Eight impenetrable particles of unequal masses

Point particles of masses 3, 2, 3, 6, 3, 6, 6 and 6 keep that order in a hard box of length 1. H = −Σ(1/mᵢ)∂ᵢ², and ψ vanishes at every contact, so this is a billiard in an 8-simplex. Bound its ground energy E, in units of π².

Bounds are rounded outwards (lower ones down, upper ones up). Percentages come from the printed bounds.

Equal masses m are free fermions with E = 204/m, and adding mass lowers E, so 34 ≤ E ≤ 102.

Let s₀, …, s₈ be the gaps. Their product φ is positive, and its local energy Hφ/φ, whose minimum is a lower bound (Barta), is 2/(3s₀s₁) + 1/(s₁s₂) + 2/(3s₂s₃) + 1/(3s₃s₄) + 2/(3s₄s₅) + 1/(3s₅s₆) + 1/(3s₆s₇) + 1/(3s₇s₈). Apply AM–GM with the weights (8, 7, 7, 4, 7, 4, 5, 7)/49. The resulting monomial is least at s = (8, 15, 14, 11, 11, 11, 9, 12, 7)/98, so π²E ≥ 8×49³/(7⁷·8⁸·9⁹·11³³·12¹²·14²¹·15¹⁵·21¹⁴·24¹⁶·30⁵·42⁷)^(1/49), or E ≥ 32.21.

Dropping the kinetic energy of every (k + 1)-th particle turns it into a wall that may stand anywhere. A block between walls costs e/length², and by Hölder the blocks together cost at least (Σ∛e)³. Unequal blocks are triangles and tetrahedra, certified by finite elements. Their e and all cube roots are rounded down.

k | frozen particles | blocks' masses and e | cost
1 | 1, 3, 5, 7 | (2) 1/2; (6) 1/6; (6) 1/6; (6) 1/6 | (0.793 + 0.550 + 0.550 + 0.550)³ ≥ 14.58
1 | 2, 4, 6, 8 | (3) 1/3; (3) 1/3; (3) 1/3; (6) 1/6 | (0.693 + 0.693 + 0.693 + 0.550)³ ≥ 18.17
2 | 1, 4, 7 | (2, 3) 2.062; (3, 6) 1.214; (6) 1/6 | (1.272 + 1.066 + 0.550)³ ≥ 24.08
2 | 2, 5, 8 | (3) 1/3; (3, 6) 1.214; (6, 6) 5/6 | (0.693 + 1.066 + 0.941)³ ≥ 19.68
2 | 3, 6 | (3, 2) 2.062; (6, 3) 1.214; (6, 6) 5/6 | (1.272 + 1.066 + 0.941)³ ≥ 35.25
3 | 1, 5 | (2, 3, 6) 4.415; (6, 6, 6) 7/3 | (1.640 + 1.326)³ ≥ 26.09
3 | 2, 6 | (3) 1/3; (3, 6, 3) 3.907; (6, 6) 5/6 | (0.693 + 1.575 + 0.941)³ ≥ 33.04
3 | 3, 7 | (3, 2) 2.062; (6, 3, 6) 2.964; (6) 1/6 | (1.272 + 1.436 + 0.550)³ ≥ 34.58
3 | 4, 8 | (3, 2, 3) 5.325; (3, 6, 6) 3.054 | (1.746 + 1.450)³ ≥ 32.64

Each particle moves in k of its k + 1 rows, so E ≥ 14.58 + 18.17 ≥ 32.75, E ≥ (24.08 + 19.68 + 35.25)/2 ≥ 39.50 and E ≥ (26.09 + 33.04 + 34.58 + 32.64)/3 ≥ 42.11. From above, try Πsᵃ, with a power a for each gap.

gap | adjacent Σ1/m | a | Σ(1/m)/(2a − 1) | mean s
s₀ | 1/3 | 5/4 | 2/9 | 3.5/34.5 = 0.101
s₁ | 1/3 + 1/2 = 5/6 | 7/4 | 1/3 | 4.5/34.5 = 0.130
s₂ | 1/2 + 1/3 = 5/6 | 7/4 | 1/3 | 4.5/34.5 = 0.130
s₃ | 1/3 + 1/6 = 1/2 | 3/2 | 1/4 | 4/34.5 = 0.116
s₄ | 1/6 + 1/3 = 1/2 | 3/2 | 1/4 | 4/34.5 = 0.116
s₅ | 1/3 + 1/6 = 1/2 | 3/2 | 1/4 | 4/34.5 = 0.116
s₆ | 1/6 + 1/6 = 1/3 | 5/4 | 2/9 | 3.5/34.5 = 0.101
s₇ | 1/6 + 1/6 = 1/3 | 5/4 | 2/9 | 3.5/34.5 = 0.101
s₈ | 1/6 | 1 | 1/6 | 3/34.5 = 0.087

With Σ(2a + 1) = 34.5 and the fourth column's sum, Dirichlet's integral gives π²E ≤ 33.5×32.5×(9/4)/4. A polynomial factor improves on it:

degree | terms | E ≤ | excess over 42.11 | time
0 | 1 | 62.06 | 47% | 4 ms
1 | 9 | 61.81 | 47% | 5 ms
2 | 45 | 57.01 | 35% | 7 ms
3 | 165 | 55.86 | 33% | 40 ms

So 42.11 ≤ E ≤ 55.86, where the lower bound is that of k = 3. The last trial state has the mean gaps (0.101, 0.137, 0.137, 0.116, 0.115, 0.115, 0.100, 0.099, 0.080).